Three quarks of masses 1, 3/2 and 8 with a Coulomb strength of 0.1

In the 3D continuum (ħ = 1), with no exchange symmetry imposed, H = p₁²/2 + p₂²/3 + p₃²/16 + Σ (rᵢⱼ − 1/(10rᵢⱼ)). Bound the lowest energy E at zero total momentum.

Final and intermediate bounds are rounded outwards (lower ones down, upper ones up), with their coefficients rounded in the safe direction. Gaps come from the printed numbers.

1. Sharing the kinetic energy. Each of these momenta is conjugate to its pair's separation, and is squared using p₁ + p₂ + p₃ = 0:
k₁₂ = 0.57p₁ − 0.43p₂, k₁₂² = 0.57p₁² + 0.43p₂² − 0.2451p₃²
k₁₃ = 3p₁/4 − p₃/4, k₁₃² = 3p₁²/4 − 3p₂²/16 + p₃²/4
k₂₃ = 2p₂/3 − p₃/3, k₂₃² = −2p₁²/9 + 2p₂²/3 + p₃²/3
The kinetic energy is at least 0.501k₁₂² + 0.367k₁₃² + 0.28k₂₃², term by term:
p₁²: 0.57·0.501 + (3/4)·0.367 − (2/9)·0.28 ≤ 1/2
p₂²: 0.43·0.501 − (3/16)·0.367 + (2/3)·0.28 ≤ 1/3
p₃²: −0.2451·0.501 + (1/4)·0.367 + (1/3)·0.28 ≤ 1/16

2. The pairs. H is at least the sum of three pair Hamiltonians, each its ak² plus its potential. If φu > 0 and Q = r(h − ε)(φu)/φ ≥ 0, then h ≥ ε, by Barta's inequality. The polynomial u is the series solution of Q = 0, cut off and rounded down.
As 0.501 ≥ 1/2.00, pair 12 is at least h/2.00, with h = −∇² − 0.2/r + 2.00r.
ε = 3.39, φ = exp(−2.5r): Q = −ru″ − (2 − 5r)u′ + (4.8 − 9.64r + 2r²)u.
Then u = 1 + 2.4r + 2.31r² + 1.08r³ gives Q ≥ 0.02r + 0.092r² + 3.915r³ − 5.792r⁴ + 2.16r⁵ ≥ 0, as 5.792² ≤ 4·3.915·2.16.
As 0.367 ≥ 1/2.73, pair 13 is at least h/2.73, with h = −∇² − 0.273/r + 2.73r.
ε = 4.11, φ = exp(−2.7r): Q = −ru″ − (2 − 5.4r)u′ + (5.127 − 11.4r + 2.73r²)u.
Then u = 1 + 2.56r + 2.59r² + 1.23r³ gives Q ≥ 0.007 + 0.00912r + 0.03693r² + 3.695r³ − 6.952r⁴ + 3.357r⁵ ≥ 0, as 6.952² ≤ 4·3.695·3.357.
As 0.28 ≥ 1/3.58, pair 23 is at least h/3.58, with h = −∇² − 0.358/r + 3.58r.
ε = 4.85, φ = exp(−3r): Q = −ru″ − (2 − 6r)u′ + (5.642 − 13.85r + 3.58r²)u.
Then u = 1 + 2.82r + 3.16r² + 1.68r³ gives Q ≥ 0.002 + 0.02044r + 0.1117r² + 6.048r³ − 11.96r⁴ + 6.014r⁵ ≥ 0, as 11.96² ≤ 4·6.048·6.014.
So E ≥ 3.39/2.00 + 4.11/2.73 + 4.85/3.58 ≥ 4.555.

3. A Gaussian. Take ψ = exp(−(2r₁₂² + 4r₁₃² + 5r₂₃²)/2), and read its coefficients as conductances, with Laplacian
L = [6, −2, −4; −2, 7, −5; −4, −5, 9].
With node 3 grounded, its inverse is [7, 2; 2, 6]/38.
The resistances Rᵢⱼ are 9 (12), 7 (13) and 6 (23), over 38. Each component of rᵢⱼ has the variance Rᵢⱼ/2, so ⟨r⟩ = 2√(R/π) and ⟨1/r⟩ = 2/√(πR), while ⟨pᵢ²⟩ = 3Lᵢᵢ/2. The kinetic energy is (3/4)(6 + 7/(3/2) + 9/8) = 283/32, Σ⟨1/r⟩ = 2√(38/π)·(1/√9 + 1/√7 + 1/√6) ≥ 7.7873, and Σ⟨r⟩ = 2(√9 + √7 + √6)/√(38π) ≤ 1.4819.

4. The upper bound. Stretching that state by t gives ⟨H⟩ ≤ 283/(32t²) + 1.4819t − 0.77873/t. At t = 2.2, E ≤ 4.734.

Result: 4.555 ≤ E ≤ 4.734. The gap is 9.8% of the trial state's kinetic energy, (283/32)/2.2² ≈ 1.83. Exact pair levels, which guided each ε, would give 4.700, and a basis of Gaussians gives 4.714 (both uncertified).

Second case. With no exchange symmetry imposed, H = p₁²/2 + p₂²/3 + p₃²/16 + Σ (rᵢⱼ − 1/(4rᵢⱼ)).

1. Sharing the kinetic energy.
k₁₂ = 0.58p₁ − 0.42p₂, k₁₂² = 0.58p₁² + 0.42p₂² − 0.2436p₃²
k₁₃ = 3p₁/4 − p₃/4, k₁₃² = 3p₁²/4 − 3p₂²/16 + p₃²/4
k₂₃ = 2p₂/3 − p₃/3, k₂₃² = −2p₁²/9 + 2p₂²/3 + p₃²/3
The kinetic energy is at least 0.504k₁₂² + 0.361k₁₃² + 0.284k₂₃², term by term:
p₁²: 0.58·0.504 + (3/4)·0.361 − (2/9)·0.284 ≤ 1/2
p₂²: 0.42·0.504 − (3/16)·0.361 + (2/3)·0.284 ≤ 1/3
p₃²: −0.2436·0.504 + (1/4)·0.361 + (1/3)·0.284 ≤ 1/16

2. The pairs.
As 0.504 ≥ 1/1.99, pair 12 is at least h/1.99, with h = −∇² − 0.4975/r + 1.99r.
ε = 3.07, φ = exp(−2.5r): Q = −ru″ − (2 − 5r)u′ + (4.5025 − 9.32r + 1.99r²)u.
Then u = 1 + 2.25r + 2.01r² + 0.847r³ gives Q ≥ 0.0025 + 0.000625r + 0.006025r² + 2.262r³ − 3.895r⁴ + 1.685r⁵ ≥ 0, as 3.895² ≤ 4·2.262·1.685.
As 0.361 ≥ 1/2.78, pair 13 is at least h/2.78, with h = −∇² − 0.695/r + 2.78r.
ε = 3.66, φ = exp(−2.9r): Q = −ru″ − (2 − 5.8r)u′ + (5.105 − 12.07r + 2.78r²)u.
Then u = 1 + 2.552r + 2.626r² + 1.320r³ gives Q ≥ 0.001 + 0.00356r + 0.00469r² + 5.1053r³ − 8.6322r⁴ + 3.6696r⁵ ≥ 0, as 8.6322² ≤ 4·5.1053·3.6696.
As 0.284 ≥ 1/3.53, pair 23 is at least h/3.53, with h = −∇² − 0.8825/r + 3.53r.
ε = 4.11, φ = exp(−3.1r): Q = −ru″ − (2 − 6.2r)u′ + (5.3175 − 13.72r + 3.53r²)u.
Then u = 1 + 2.658r + 2.815r² + 1.411r³ gives Q ≥ 0.0015 + 0.003515r + 0.0050025r² + 4.5085r³ − 9.4220r⁴ + 4.9808r⁵ ≥ 0, as 9.4220² ≤ 4·4.5085·4.9808.
So E ≥ 3.07/1.99 + 3.66/2.78 + 4.11/3.53 ≥ 4.023.

3. A Gaussian. Take ψ = exp(−(r₁₂² + 2r₁₃² + 3r₂₃²)/2), and read its coefficients as conductances, with Laplacian
L = [3, −1, −2; −1, 4, −3; −2, −3, 5].
With node 3 grounded, its inverse is [4, 1; 1, 3]/11.
The resistances Rᵢⱼ are 5 (12), 4 (13) and 3 (23), over 11. The kinetic energy is (3/4)(3 + 4/(3/2) + 5/8) = 151/32, Σ⟨1/r⟩ = 2√(11/π)·(1/√5 + 1/√4 + 1/√3) ≥ 5.7055, and Σ⟨r⟩ = 2(√5 + √4 + √3)/√(11π) ≤ 2.0305.

4. The upper bound. Stretching that state by t gives ⟨H⟩ ≤ 151/(32t²) + 2.0305t − 1.4263/t. At t = 1.53, E ≤ 4.191.

Result: 4.023 ≤ E ≤ 4.191. The gap is 8.3% of the trial state's kinetic energy, (151/32)/1.53² ≈ 2.02. Exact pair levels would give 4.132, and a basis of Gaussians gives 4.153 (both uncertified).